Example 1. Bounds on the energy as O2–O3 changes: ozone, in 6-31G

Ozone (O₃, SMILES O=[O+][O-], with its heavy atoms numbered from the left). Its nuclei are fixed at these points, in Å:
O1 0.262 −1.06 0
O2 −0.409 −0.022 0
O3 0.148 1.082 0
We keep 18 electrons in 24 localized RHF/6-31G orbitals, and freeze 6 core electrons. They are 9 filled, 3 empty valence and 12 outer. We vary O2–O3, and find the orbitals anew at each point.

At each point H is the Hamiltonian in those orbitals, defined by its integrals rounded to doubles, and E₀ is its lowest singlet energy, in this finite basis and not the continuum. Energies are in millihartree, measured from −224.13814 hartree. Hartree–Fock means the solution that our iterations reach, which need not be the lowest. Bounds are proved, rounding errors included, and other numbers are only computed. The bounds are rounded outwards, and the windows between them come from the printed numbers. A solve can stop short of its optimum, usually by under 0.1 millihartree, so two solves of the same program can differ slightly.

A lower bound L comes from a semidefinite program that writes H − L as a sum of squares, plus terms that vanish at this electron number and spin. The P, Q and G conditions supply the squares O†O in which O is a sum of terms a_p a_q (P), of terms a†_p a†_q (Q), or of terms a†_p a_q and a constant (G). The T2′ condition supplies (C + u)†(C + u) + (C + v)(C + v)†, whose three-body parts cancel. Here C is a sum of cubic terms a†_p a_q a_r, and u and v are sums of single annihilators. The T1 condition supplies C†C + CC† with C a sum of terms a_p a_q a_r. For a singlet, T1 and T2′ each split by the spin of C, into a doublet and a quartet part. The quartet part of T2′ has no u or v, so it is plain T2. The dual program minimizes the energy over one- and two-electron density matrices that give the vanishing terms a zero mean and no allowed square a negative one. No real state need have these relaxed density matrices. A square's mean is a quadratic form in its coefficients, so each condition says that this form's matrix has no negative eigenvalue. To write it, we normal-order the terms with respect to Hartree–Fock, and count distinct products of spin-orbital operators as orthonormal.

In the tables of lower bounds, each row adds its own conditions to P, Q and G. T2′ there means its doublet part. Some rows restrict the index triples pqr of C, but not u and v. Occupied means filled in Hartree–Fock, and outer orbitals are the empty ones beyond the valence shells. Before the bound comes the lowest eigenvalue of the added matrix at the relaxed density matrices of P, Q and G, in thousandths. A negative eigenvalue is a violation, and any above −0.05 is shown as 0. The charge is the net charge of O3, from intrinsic atomic orbitals (built on a minimal ANO-RCC basis), with each outer orbital counted on its own atom.

Upper bounds come from selected-CI trial states of up to about a million determinants. For each state we try two or more choices of orbitals and starting point, suggested by a rough solve with the whole T2′ doublet, and keep the most promising. The number in brackets after each upper bound is the state's second-order perturbation correction, which estimates how far the bound is from the truth, unless the search has missed a lower state. Where a second-order correction has too many terms to sum, we estimate it from a random sample of them. After the rough solve, each solve starts near the trial state's density matrices or from an earlier solution, so a relaxed value that hardly affects the lower bound can stay too close to the trial state's.

To gauge the correlation, we look at some of the strongest pair excitations, which move both electrons of a filled orbital i to an empty one a. Each couples to Hartree–Fock by K = (ia|ia) and lies Δ above it, so mixing in that one alone changes the energy by Δ/2 − √(Δ²/4 + K²). We also test some standard approximations, for the same H, against the bounds, and round them towards the bounds. The Hartree–Fock and coupled-cluster equations have several solutions, and we give the ones that our iterations reach. Our Hartree–Fock solution need not be the lowest, and the approximations' errors depend on it. A leading U means that the method starts from unrestricted Hartree–Fock. Such a method mixes spins, so it may describe a lower state of another spin. We seek an unrestricted Hartree–Fock solution from ten random starts, go on with the most promising, and give it wherever it converges to more than 0.1 below the restricted one. We discard a search that doesn't converge, even if it has already gone far lower.

At 1.24 Å.
Hartree–Fock gives 0.0, and unrestricted −78.2 with ⟨S²⟩ = 0.90.
Pair excitations: πz(O2–O3) → πz*(O1–O2–O3) has K = 166 and Δ = 704, which give −37.2; σ(O2–O3) → σ*(O2–O3) has K = 215 and Δ = 2562, which give −17.9.
Approximations: MP2 −450.9, CCSD −424.7, CCSD(T) −447.7, UMP2 −391.3, UCCSD −427.3, UCCSD(T) −443.0.
The trial state has the natural occupations …, 1.94, 1.79, 0.24, 0.06, … and the charge −0.14, and gives E₀ ≤ −446.3 (−6.3).
conditions | T2′ triples | lowest eigenvalue | E₀ ≥ | window | relaxed charge
P, Q and G alone | 0 | – | −561.1 | 114.8 | −0.13
T1 | – | −12.3 | −531.4 | 85.1 | −0.13
T2′ with at least two indices occupied | 4374 | −27.2 | −517.3 | 71.0 | −0.13
T2′ in full | 13824 | −35.6 | −457.8 | 11.5 | −0.14
Too high: CCSD by at least 21.6, UMP2 by at least 55.0, UCCSD by at least 19.0 and UCCSD(T) by at least 3.3. Between the bounds or within 0.1 of them: MP2 and CCSD(T).

At 1.40 Å, where the nuclei that differ from the full geometry above are at O3 0.222 1.228 0.
Hartree–Fock gives 5.8, and unrestricted −93.5 with ⟨S²⟩ = 1.06.
Pair excitations: πz(O1–O2) → πz*(O1–O2–O3) has K = 193 and Δ = 659, which give −52.4; σ(O1–O2) → σ*(O1–O2) has K = 223 and Δ = 2409, which give −20.5.
Approximations: MP2 −442.2, CCSD −437.1, CCSD(T) −468.5, UMP2 −407.1, UCCSD −444.7, UCCSD(T) −460.4.
The trial state has the natural occupations …, 1.91, 1.73, 0.30, 0.10, … and the charge −0.13, and gives E₀ ≤ −464.1 (−8.9).
conditions | T2′ triples | lowest eigenvalue | E₀ ≥ | window | relaxed charge
P, Q and G alone | 0 | – | −587.8 | 123.7 | −0.14
T1 | – | −16.9 | −559.6 | 95.5 | −0.13
T2′ with at least two indices occupied | 4374 | −32.7 | −547.2 | 83.1 | −0.13
T2′ in full | 13824 | −46.4 | −480.9 | 16.8 | −0.14
Too high: MP2 by at least 21.9, CCSD by at least 27.0, UMP2 by at least 57.0, UCCSD by at least 19.4 and UCCSD(T) by at least 3.7. Between the bounds or within 0.1 of them: CCSD(T).

At 1.65 Å, where the nuclei that differ from the full geometry above are at O3 0.335 1.451 0.
Hartree–Fock gives 11.0, and unrestricted −82.6 with ⟨S²⟩ = 1.60.
Pair excitations: πz(O1–O2) → πz*(O1–O2) has K = 217 and Δ = 604, which give −69.9; σ(O1–O2) → σ*(O1–O2) has K = 227 and Δ = 2409, which give −21.2.
Approximations: MP2 −379.0, CCSD −422.9, CCSD(T) −486.0, UMP2 −364.0, UCCSD −442.1, UCCSD(T) −464.9.
The trial state has the natural occupations …, 1.78, 1.53, 0.50, 0.25, … and the charge −0.10, and gives E₀ ≤ −467.1 (−11.4).
conditions | T2′ triples | lowest eigenvalue | E₀ ≥ | window | relaxed charge
P, Q and G alone | 0 | – | −599.2 | 132.1 | −0.13
T1 | – | −18.8 | −572.8 | 105.7 | −0.12
T2′ with at least two indices occupied | 4374 | −35.8 | −562.5 | 95.4 | −0.12
T2′ in full | 13824 | −62.5 | −488.8 | 21.7 | −0.11
Too high: MP2 by at least 88.1, CCSD by at least 44.2, UMP2 by at least 103.1, UCCSD by at least 25.0 and UCCSD(T) by at least 2.2. Between the bounds or within 0.1 of them: CCSD(T).

At 1.90 Å, where the nuclei that differ from the full geometry above are at O3 0.447 1.675 0.
Hartree–Fock gives 13.0. Our unrestricted search doesn't converge to a solution more than 0.1 lower here, so we discard it, however low it has gone.
Pair excitations: πz(O1–O2) → πz*(O1–O2) has K = 220 and Δ = 595, which give −72.5; σ(O1–O2) → σ*(O1–O2) has K = 227 and Δ = 2422, which give −21.1.
Approximations: MP2 −353.5, CCSD −346.2, CCSD(T) −412.9.
The trial state has the natural occupations …, 1.53, 1.25, 0.77, 0.50, … and the charge −0.06, and gives E₀ ≤ −477.9 (−6.1).
conditions | T2′ triples | lowest eigenvalue | E₀ ≥ | window | relaxed charge
P, Q and G alone | 0 | – | −601.2 | 123.3 | −0.12
T1 | – | −15.6 | −576.4 | 98.5 | −0.10
T2′ with at least two indices occupied | 4374 | −35.4 | −568.6 | 90.7 | −0.11
T2′ in full | 13824 | −69.1 | −494.7 | 16.8 | −0.08
Too high: MP2 by at least 124.4, CCSD by at least 131.7 and CCSD(T) by at least 65.0.

At 2.25 Å, where the nuclei that differ from the full geometry above are at O3 0.605 1.987 0.
Hartree–Fock gives 17.2. Our unrestricted search doesn't converge to a solution more than 0.1 lower here, so we discard it, however low it has gone.
Pair excitations: πz(O1–O2) → πz*(O1–O2) has K = 220 and Δ = 593, which give −72.7; p(O3) → p′(O3) has K = 40 and Δ = 32, which give −27.1.
Approximations: MP2 −336.4, CCSD −347.3, CCSD(T) −370.9.
The trial state has the natural occupations …, 1.27, 1.03, 1.00, 0.75, … and the charge −0.02, and gives E₀ ≤ −484.8 (−4.5).
conditions | T2′ triples | lowest eigenvalue | E₀ ≥ | window | relaxed charge
P, Q and G alone | 0 | – | −597.1 | 112.3 | −0.10
T1 | – | −17.4 | −573.8 | 89.0 | −0.07
T2′ with at least two indices occupied | 4374 | −38.9 | −569.1 | 84.3 | −0.08
T2′ in full | 13824 | −69.7 | −499.0 | 14.2 | −0.04
Too high: MP2 by at least 148.4, CCSD by at least 137.5 and CCSD(T) by at least 113.9.

At 2.70 Å, where the nuclei that differ from the full geometry above are at O3 0.807 2.389 0.
Hartree–Fock gives 20.7. Our unrestricted search doesn't converge to a solution more than 0.1 lower here, so we discard it, however low it has gone.
Pair excitations: πz(O1–O2) → πz*(O1–O2) has K = 220 and Δ = 593, which give −72.7; p(O3) → p′(O3) has K = 40 and Δ = 8, which give −36.2.
Approximations: MP2 −327.9, CCSD −342.7, CCSD(T) −357.5.
The trial state has the natural occupations …, 1.12, 1.04, 0.98, 0.90, … and the charge 0.00, and gives E₀ ≤ −488.4 (−3.6).
conditions | T2′ triples | lowest eigenvalue | E₀ ≥ | window | relaxed charge
P, Q and G alone | 0 | – | −591.5 | 103.1 | −0.09
T1 | – | −18.5 | −569.6 | 81.2 | −0.05
T2′ with at least two indices occupied | 4374 | −36.5 | −566.7 | 78.3 | −0.07
T2′ in full | 13824 | −60.1 | −499.8 | 11.4 | −0.02
Too high: MP2 by at least 160.5, CCSD by at least 145.7 and CCSD(T) by at least 130.9.

The best bounds put the energy relative to 1.24 Å in these intervals.
point | at least | at most
1.40 Å | −34.6 | −6.3
1.65 Å | −42.5 | −9.3
1.90 Å | −48.4 | −20.1
2.25 Å | −52.7 | −27.0
2.70 Å | −53.5 | −30.6
They prove that the lowest of these points is 1.65 Å, 1.90 Å, 2.25 Å or 2.70 Å, but don't decide which.

Example 2. Bounds on the energy as O1–O2 and O2–O3 change: ozone, in 6-31G

The definitions and methods carry over from above, with every symbol now referring to this example.

Ozone (O₃, SMILES O=[O+][O-], with its heavy atoms numbered from the left). Its nuclei are fixed at these points, in Å:
O1 0 −1.073 0.205
O2 0 0 −0.41
O3 0 1.073 0.205
We keep 18 electrons in 24 localized RHF/6-31G orbitals, and freeze 6 core electrons. They are 9 filled, 3 empty valence and 12 outer. We vary O1–O2 and O2–O3, and find the orbitals anew at each point.

Energies are in millihartree, measured from −224.13817 hartree.

In the tables of lower bounds, each row adds its own conditions to P, Q and G. Before the bound comes the lowest eigenvalue of the added matrix at the relaxed density matrices of P, Q and G (in the last row, of T1 and the T2 quartet at those of T2′), in thousandths.

Our Hartree–Fock solution need not be the lowest, and the approximations' errors depend on it.

At 1.24 Å.
Hartree–Fock gives 0.0, and unrestricted −78.4 with ⟨S²⟩ = 0.90.
Pair excitations: πx(O2–O3) → πx*(O1–O2–O3) has K = 166 and Δ = 705, which give −37.1; σ(O2–O3) → σ*(O2–O3) has K = 215 and Δ = 2560, which give −17.9.
Approximations: MP2 −451.1, CCSD −424.9, CCSD(T) −447.9, UMP2 −391.5, UCCSD −427.5, UCCSD(T) −443.2.
The trial state has the natural occupations …, 1.94, 1.79, 0.24, 0.06, …, and gives E₀ ≤ −446.5 (−6.2).
conditions | T2′ triples | lowest eigenvalue | E₀ ≥ | window
P, Q and G alone | 0 | – | −561.4 | 114.9
T1 | – | −12.3 | −531.6 | 85.1
T2 quartet | – | −12.2 | −529.7 | 83.2
T2′ with a repeated index | 1680 | −9.9 | −552.9 | 106.4
T2′ with p empty and q and r occupied, or the reverse | 3240 | −17.5 | −536.0 | 89.5
T2′ with p occupied | 5184 | −25.0 | −515.1 | 68.6
T2′ in full | 13824 | −35.6 | −458.1 | 11.6
T2′, T1 and the T2 quartet | – | −0.6 | −457.9 | 11.4
Too high: CCSD by at least 21.6, UMP2 by at least 55.0, UCCSD by at least 19.0 and UCCSD(T) by at least 3.3. Between the bounds or within 0.1 of them: MP2 and CCSD(T).

At 1.45 Å, where the nuclei that differ from the full geometry above are at O2 0 0.185 −0.516; O3 0 1.443 0.205.
Hartree–Fock gives 54.8, and unrestricted −99.3 with ⟨S²⟩ = 1.26.
Pair excitations: πx(O1–O2) → πx*(O1–O2–O3) has K = 163 and Δ = 544, which give −45.1; σ′(O1–O2–O3) → σ*(O2–O3) has K = 129 and Δ = 1583, which give −10.4.
Approximations: MP2 −455.4, CCSD −432.0, CCSD(T) −475.5, UMP2 −402.9, UCCSD −456.0, UCCSD(T) −470.4.
The trial state has the natural occupations …, 1.89, 1.62, 0.42, 0.12, …, and gives E₀ ≤ −476.0 (−8.8).
conditions | T2′ triples | lowest eigenvalue | E₀ ≥ | window
P, Q and G alone | 0 | – | −607.6 | 131.6
T1 | – | −18.6 | −582.1 | 106.1
T2 quartet | – | −20.1 | −577.4 | 101.4
T2′ with a repeated index | 1680 | −16.7 | −598.5 | 122.5
T2′ with p empty and q and r occupied, or the reverse | 3240 | −20.1 | −592.3 | 116.3
T2′ with p occupied | 5184 | −36.0 | −565.1 | 89.1
T2′ in full | 13824 | −56.7 | −495.6 | 19.6
T2′, T1 and the T2 quartet | – | −2.1 | −494.5 | 18.5
Too high: MP2 by at least 20.6, CCSD by at least 44.0, CCSD(T) by at least 0.5, UMP2 by at least 73.1, UCCSD by at least 20.0 and UCCSD(T) by at least 5.6.

At 1.80 Å, where the nuclei that differ from the full geometry above are at O2 0 0.489 −0.69; O3 0 2.051 0.205.
Hartree–Fock gives 142.9. Our unrestricted search doesn't converge to a solution more than 0.1 lower here, so we discard it, however low it has gone.
Pair excitations: pz(O2) → px(O2) has K = 37 and Δ = 77, which give −14.9; s(O2) → px(O2) has K = 146 and Δ = 1464, which give −14.4.
Approximations: MP2 −119.5. Our CCSD iterations don't converge.
The trial state has the natural occupations …, 1.71, 1.24, 0.82, 0.33, …, and gives E₀ ≤ −419.0 (−8.5).
conditions | T2′ triples | lowest eigenvalue | E₀ ≥ | window
P, Q and G alone | 0 | – | −574.3 | 155.3
T1 | – | −39.0 | −553.1 | 134.1
T2 quartet | – | −43.6 | −546.3 | 127.3
T2′ with a repeated index | 1680 | −42.6 | −559.0 | 140.0
T2′ with p empty and q and r occupied, or the reverse | 3240 | −23.4 | −569.0 | 150.0
T2′ with p occupied | 5184 | −70.7 | −541.7 | 122.7
T2′ in full | 13824 | −124.5 | −454.1 | 35.1
T2′, T1 and the T2 quartet | – | −8.2 | −451.1 | 32.1
Too high: MP2 by at least 299.5.

At 2.15 Å, where the nuclei that differ from the full geometry above are at O2 0 0.792 −0.864; O3 0 2.657 0.205.
Hartree–Fock gives 155.5. Our unrestricted search doesn't converge to a solution more than 0.1 lower here, so we discard it, however low it has gone.
Pair excitations: pz(O2) → px(O2) has K = 40 and Δ = 20, which give −31.2; p(O3) → p′(O3) has K = 40 and Δ = 41, which give −24.4.
Approximations: MP2 −57.0. Our CCSD iterations don't converge.
The trial state has the natural occupations …, 1.33, 1.00, 0.99, 0.67, …, and gives E₀ ≤ −381.4 (−2.2).
conditions | T2′ triples | lowest eigenvalue | E₀ ≥ | window
P, Q and G alone | 0 | – | −527.9 | 146.5
T1 | – | −61.5 | −511.1 | 129.7
T2 quartet | – | −65.3 | −505.5 | 124.1
T2′ with a repeated index | 1680 | −55.4 | −513.0 | 131.6
T2′ with p empty and q and r occupied, or the reverse | 3240 | −6.2 | −525.3 | 143.9
T2′ with p occupied | 5184 | −98.5 | −506.8 | 125.4
T2′ in full | 13824 | −160.9 | −421.6 | 40.2
T2′, T1 and the T2 quartet | – | −5.5 | −417.4 | 36.0
Too high: MP2 by at least 324.4.

At 2.65 Å, where the nuclei that differ from the full geometry above are at O2 0 1.226 −1.112; O3 0 3.525 0.205.
Hartree–Fock gives 164.1. Our unrestricted search doesn't converge to a solution more than 0.1 lower here, so we discard it, however low it has gone.
Pair excitations: pz(O2) → px(O2) has K = 40 and Δ = 5, which give −37.6; p(O3) → p′(O3) has K = 40 and Δ = 9, which give −35.8.
Approximations: MP2 −38.2. Our CCSD iterations don't converge.
The trial state has the natural occupations …, 1.00, 1.00, 1.00, 0.99, …, and gives E₀ ≤ −377.4 (−0.52).
conditions | T2′ triples | lowest eigenvalue | E₀ ≥ | window
P, Q and G alone | 0 | – | −482.7 | 105.3
T1 | – | −31.7 | −471.3 | 93.9
T2 quartet | – | −82.2 | −467.0 | 89.6
T2′ with a repeated index | 1680 | −50.9 | −470.9 | 93.5
T2′ with p empty and q and r occupied, or the reverse | 3240 | −4.3 | −481.1 | 103.7
T2′ with p occupied | 5184 | −122.4 | −471.3 | 93.9
T2′ in full | 13824 | −203.6 | −397.1 | 19.7
T2′, T1 and the T2 quartet | – | −2.9 | −393.4 | 16.0
Too high: MP2 by at least 339.2.

At 3.25 Å, where the nuclei that differ from the full geometry above are at O2 0 1.747 −1.411; O3 0 4.567 0.205.
Hartree–Fock gives 168.4. Our unrestricted search doesn't converge to a solution more than 0.1 lower here, so we discard it, however low it has gone.
Pair excitations: pz(O2) → px(O2) has K = 40 and Δ = 2, which give −39.0; p(O1) → p′(O1) has K = 40 and Δ = 2, which give −39.0.
Approximations: MP2 −31.9. Our CCSD iterations don't converge.
The trial state has the natural occupations …, 1.00, 1.00, 0.99, 0.99, …, and gives E₀ ≤ −378.0 (−0.21).
conditions | T2′ triples | lowest eigenvalue | E₀ ≥ | window
P, Q and G alone | 0 | – | −462.1 | 84.1
T1 | – | −10.4 | −452.7 | 74.7
T2 quartet | – | −81.2 | −449.5 | 71.5
T2′ with a repeated index | 1680 | −28.1 | −454.9 | 76.9
T2′ with p empty and q and r occupied, or the reverse | 3240 | −3.4 | −461.3 | 83.3
T2′ with p occupied | 5184 | −123.7 | −455.2 | 77.2
T2′ in full | 13824 | −191.5 | −390.0 | 12.0
T2′, T1 and the T2 quartet | – | −2.6 | −386.2 | 8.2
Too high: MP2 by at least 346.1.

The best bounds put the energy relative to 1.24 Å in these intervals.
point | at least | at most
1.45 Å | −48.0 | −18.1
1.80 Å | −4.6 | 38.9
2.15 Å | 29.1 | 76.5
2.65 Å | 53.1 | 80.5
3.25 Å | 60.3 | 79.9
They prove that 1.45 Å is the lowest of these points.

Example 3. Bounds on the energy as O3–O4 changes: 1,2-dioxetane, in the valence orbitals of 6-31G

The definitions and methods carry over from above, with every symbol now referring to this example.

1,2-dioxetane (C₂H₄O₂, SMILES C1COO1, with its heavy atoms numbered from the left). Its nuclei are fixed at these points, in Å:
C1 0.754 0.08 −0.669
C2 −0.754 −0.08 −0.669
O3 −0.711 −0.075 0.766
O4 0.711 0.075 0.766
H5 1.145 1.024 −1.056
H6 1.334 −0.761 −1.056
H7 −1.334 0.761 −1.056
H8 −1.145 −1.024 −1.056
We keep 24 electrons in 20 localized RHF/6-31G valence orbitals, freeze 8 core electrons and leave out everything beyond the span of the intrinsic atomic orbitals (built on a minimal ANO-RCC basis). They are 12 filled and 8 empty valence. We vary O3–O4, and find the orbitals anew at each point.

Energies are in millihartree, measured from −227.52180 hartree.

In the tables of lower bounds, each row adds its own conditions to P, Q and G. Occupied means filled in Hartree–Fock. Before the bound comes the lowest eigenvalue of the added matrix at the relaxed density matrices of P, Q and G (in the last row, of T1 and the T2 quartet at those of T2′), in thousandths.

Our Hartree–Fock solution need not be the lowest, and the approximations' errors depend on it.

At 1.43 Å.
Hartree–Fock gives 0.0.
Pair excitations: σ(O3–O4) → σ*(O3–O4) has K = 227 and Δ = 1440, which give −34.9; σ(C1–O4) → σ*(C1–O4) has K = 178 and Δ = 1979, which give −15.9.
Approximations: MP2 −176.9, CCSD −229.9, CCSD(T) −232.5.
The trial state has the natural occupations …, 1.96, 1.93, 0.08, 0.04, …, and gives E₀ ≤ −233.0 (−0.32).
conditions | T2′ triples | lowest eigenvalue | E₀ ≥ | window
P, Q and G alone | 0 | – | −307.3 | 74.3
T1 | – | −13.8 | −273.5 | 40.5
T2 quartet | – | −11.8 | −272.6 | 39.6
T2′ with p empty and q and r occupied, or the reverse | 1920 | −24.6 | −266.1 | 33.1
T2′ with q and r occupied | 2880 | −24.5 | −271.1 | 38.1
T2′ in full | 8000 | −39.8 | −235.8 | 2.8
T2′, T1 and the T2 quartet | – | 0 | −235.8 | 2.8
Too high: MP2 by at least 56.1, CCSD by at least 3.1 and CCSD(T) by at least 0.5.

At 1.60 Å, where the nuclei that differ from the full geometry above are at C2 −0.753 −0.08 −0.71; O3 −0.834 −0.088 0.725; O4 0.755 0.08 0.77; H7 −1.312 0.763 −1.125; H8 −1.123 −1.021 −1.125.
Hartree–Fock gives 3.1, and unrestricted −8.1 with ⟨S²⟩ = 0.41.
Pair excitations: σ(O3–O4) → σ*(O3–O4) has K = 231 and Δ = 980, which give −51.7; σ(C1–O4) → σ*(C1–O4) has K = 178 and Δ = 1956, which give −16.1.
Approximations: MP2 −187.9, CCSD −245.4, CCSD(T) −248.4, UMP2 −163.8, UCCSD −245.3, UCCSD(T) −248.4.
The trial state has the natural occupations …, 1.96, 1.87, 0.13, 0.04, …, and gives E₀ ≤ −249.2 (−0.37).
conditions | T2′ triples | lowest eigenvalue | E₀ ≥ | window
P, Q and G alone | 0 | – | −326.9 | 77.7
T1 | – | −13.8 | −292.2 | 43.0
T2 quartet | – | −12.3 | −291.5 | 42.3
T2′ with p empty and q and r occupied, or the reverse | 1920 | −24.9 | −286.1 | 36.9
T2′ with q and r occupied | 2880 | −25.9 | −288.7 | 39.5
T2′ in full | 8000 | −41.4 | −252.3 | 3.1
T2′, T1 and the T2 quartet | – | 0 | −252.3 | 3.1
Too high: MP2 by at least 61.3, CCSD by at least 3.8, CCSD(T) by at least 0.8, UMP2 by at least 85.4, UCCSD by at least 3.9 and UCCSD(T) by at least 0.8.

At 1.80 Å, where the nuclei that differ from the full geometry above are at O3 −0.919 0.278 0.715; O4 0.874 0.142 0.764; H5 1.1 1.016 −1.118; H7 −1.321 0.61 −1.302; H8 −1.092 −1.107 −0.835.
Hartree–Fock gives 31.0, and unrestricted −27.6 with ⟨S²⟩ = 0.77.
Pair excitations: σ(O3–O4) → σ*(O3–O4) has K = 236 and Δ = 648, which give −76.8; σ(C1–O4) → σ*(C1–O4) has K = 179 and Δ = 1945, which give −16.3.
Approximations: MP2 −178.9, CCSD −242.4, CCSD(T) −246.1, UMP2 −165.6, UCCSD −242.0, UCCSD(T) −245.8.
The trial state has the natural occupations …, 1.96, 1.77, 0.24, 0.04, …, and gives E₀ ≤ −247.1 (−0.40).
conditions | T2′ triples | lowest eigenvalue | E₀ ≥ | window
P, Q and G alone | 0 | – | −329.8 | 82.7
T1 | – | −17.4 | −293.4 | 46.3
T2 quartet | – | −13.1 | −293.4 | 46.3
T2′ with p empty and q and r occupied, or the reverse | 1920 | −25.6 | −291.2 | 44.1
T2′ with q and r occupied | 2880 | −27.5 | −289.3 | 42.2
T2′ in full | 8000 | −44.1 | −250.7 | 3.6
T2′, T1 and the T2 quartet | – | 0 | −250.7 | 3.6
Too high: MP2 by at least 68.2, CCSD by at least 4.7, CCSD(T) by at least 1.0, UMP2 by at least 81.5, UCCSD by at least 5.1 and UCCSD(T) by at least 1.3.

At 2.00 Å, where the nuclei that differ from the full geometry above are at C1 0.773 0.082 −0.631; C2 −0.747 0.023 −0.648; O3 −0.961 0.696 0.582; O4 0.93 0.079 0.779; H7 −1.282 0.554 −1.446; H8 −1.112 −1.012 −0.587.
Hartree–Fock gives 69.1, and unrestricted −39.5 with ⟨S²⟩ = 0.91.
Pair excitations: σ(O3–O4) → σ*(O3–O4) has K = 242 and Δ = 443, which give −106.6; σ(C1–O4) → σ*(C1–O4) has K = 179 and Δ = 2024, which give −15.7.
Approximations: MP2 −161.5, CCSD −230.4, CCSD(T) −235.3, UMP2 −171.7, UCCSD −230.1, UCCSD(T) −234.3.
The trial state has the natural occupations …, 1.96, 1.62, 0.38, 0.04, …, and gives E₀ ≤ −236.4 (−0.48).
conditions | T2′ triples | lowest eigenvalue | E₀ ≥ | window
P, Q and G alone | 0 | – | −324.3 | 87.9
T1 | – | −18.3 | −286.1 | 49.7
T2 quartet | – | −14.4 | −287.1 | 50.7
T2′ with p empty and q and r occupied, or the reverse | 1920 | −27.2 | −289.2 | 52.8
T2′ with q and r occupied | 2880 | −30.1 | −282.2 | 45.8
T2′ in full | 8000 | −48.1 | −240.3 | 3.9
T2′, T1 and the T2 quartet | – | 0 | −240.3 | 3.9
Too high: MP2 by at least 74.9, CCSD by at least 6.0, CCSD(T) by at least 1.1, UMP2 by at least 64.7, UCCSD by at least 6.3 and UCCSD(T) by at least 2.1.

The best bounds put the energy relative to 1.43 Å in these intervals.
point | at least | at most
1.60 Å | −19.3 | −13.4
1.80 Å | −17.7 | −11.3
2.00 Å | −7.3 | −0.6
They prove that the lowest of these points is 1.60 Å or 1.80 Å, but don't decide which.